Energy bounds for the spin-½ Heisenberg chain with copper-mean bonds

An infinite chain has spins Sₙ of length ½ (ħ = 1). A bond of type A adds Sₙ·Sₙ₊₁ to H, and one of type B adds −Sₙ·Sₙ₊₁. The letters are those of the infinite word that A → ABB, B → A generates. Bound the ground-state energy per site, e.

Bounds are rounded outwards (lower ones down, upper ones up). Gaps come from the printed bounds.

The word begins ABBAAABBABBABBAAABBAAABB. The letter counts transform by [[1, 1], [2, 0]], with leading eigenvalue 2, so A and B have frequencies 1/2 and 1/2. Counting longer words in the substituted ones gives theirs likewise. Share each term equally among the windows of three spins that hold it. H is the sum of the windows' operators, so e is at least the mean of their lowest levels.

bonds | frequency | operator | lowest level
AA | 1/4 | 0.5 S₁·S₂ + 0.5 S₂·S₃ | −0.5
AB | 1/4 | 0.5 S₁·S₂ − 0.5 S₂·S₃ | −√3/4 ≈ −0.43301
BA | 1/4 | −0.5 S₁·S₂ + 0.5 S₂·S₃ | −√3/4 ≈ −0.43301
BB | 1/4 | −0.5 S₁·S₂ − 0.5 S₂·S₃ | −0.25

So e ≥ −0.4041.

On four spins equal shares give −0.3963. Shares may depend on the word, if they still add up along the chain. These optimized and rounded ones do better:

bonds | frequency | operator | lowest level
AAA | 1/8 | 0.3 S₁·S₂ + 0.4 S₂·S₃ + 0.3 S₃·S₄ | −(5 + 2√7)/20 ≈ −0.5146
AAB | 1/8 | 0.3 S₁·S₂ + 0.7 S₂·S₃ − S₃·S₄ | −0.7226
ABB | 1/4 | 0 | 0
BAA | 1/8 | −S₁·S₂ + 0.7 S₂·S₃ + 0.3 S₃·S₄ | −0.7226
BAB | 1/8 | −S₁·S₂ + S₂·S₃ − S₃·S₄ | (1 − 2√7)/4 ≈ −1.0729
BBA | 1/4 | 0 | 0

So e ≥ −0.3791.

On five spins equal shares give −0.3883. These optimized and rounded ones do better:

bonds | frequency | operator | lowest level
AAAB | 1/8 | 0.1 S₁·S₂ + 0.5 S₂·S₃ + 0.9 S₃·S₄ − 0.9 S₄·S₅ | −0.9384
AABB | 1/8 | −0.1 S₄·S₅ | −0.025
ABBA | 1/4 | 0 | 0
BAAA | 1/8 | −0.9 S₁·S₂ + 0.9 S₂·S₃ + 0.5 S₃·S₄ + 0.1 S₄·S₅ | −0.9384
BABB | 1/8 | −0.4 S₁·S₂ + 0.5 S₂·S₃ − 0.5 S₃·S₄ − 0.1 S₄·S₅ | −0.5295
BBAA | 1/8 | −0.1 S₁·S₂ | −0.025
BBAB | 1/8 | −0.1 S₁·S₂ − 0.5 S₂·S₃ + 0.5 S₃·S₄ − 0.4 S₄·S₅ | −0.5295

So e ≥ −0.3733.

From above, cut the chain into blocks in symmetrized ground states, so that cut bonds average to zero. For example, open blocks have ground energies −0.750 for A, −0.250 for B, −1.616 for AAA, −1.202 for AAB, −1.105 for ABB and −1.073 for BAB. Optimized cuts give e ≤ −0.281 for blocks of up to 2 spins, −0.326 for 4, −0.341 for 6, −0.347 for 8, −0.350 for 10, −0.352 for 12 and −0.354 for 14. With up to six, the main blocks are BAAAB (38% of the spins), AAA (25%) and ABBAB (19%). After 10 substitutions A and B become blocks of 1365 and 683 spins that tile the chain with the frequencies of A and B. On them, matrix-product states of bond dimension 16 have energies of at most −497.39 and −248.72, so the mean energy over the mean length gives e ≤ −0.3643.

In the optimized lower bounds below, each window may pass to the next any operator on their common spins, which can beat the shares printed above. A gap is the distance to −0.3643, as a fraction of |e| ≈ 0.3643.

spins | words | equal shares | gap | optimized | gap | time
3 | 4 | −0.4041 | 11% | −0.4041 | 11% | 0.1 s
4 | 6 | −0.3963 | 8.8% | −0.3791 | 4.1% | 0.2 s
5 | 7 | −0.3883 | 6.6% | −0.3721 | 2.1% | 0.5 s
6 | 8 | −0.385 | 5.7% | −0.3714 | 1.9% | 0.6 s
7 | 10 | −0.381 | 4.6% | −0.3694 | 1.4% | 1 s
8 | 12 | −0.380 | 4.3% | −0.3690 | 1.3% | 6 s

Hence −0.3690 ≤ e ≤ −0.3643. The lower bound comes from the optimized windows of eight spins in this table, by a separate certificate that is not printed.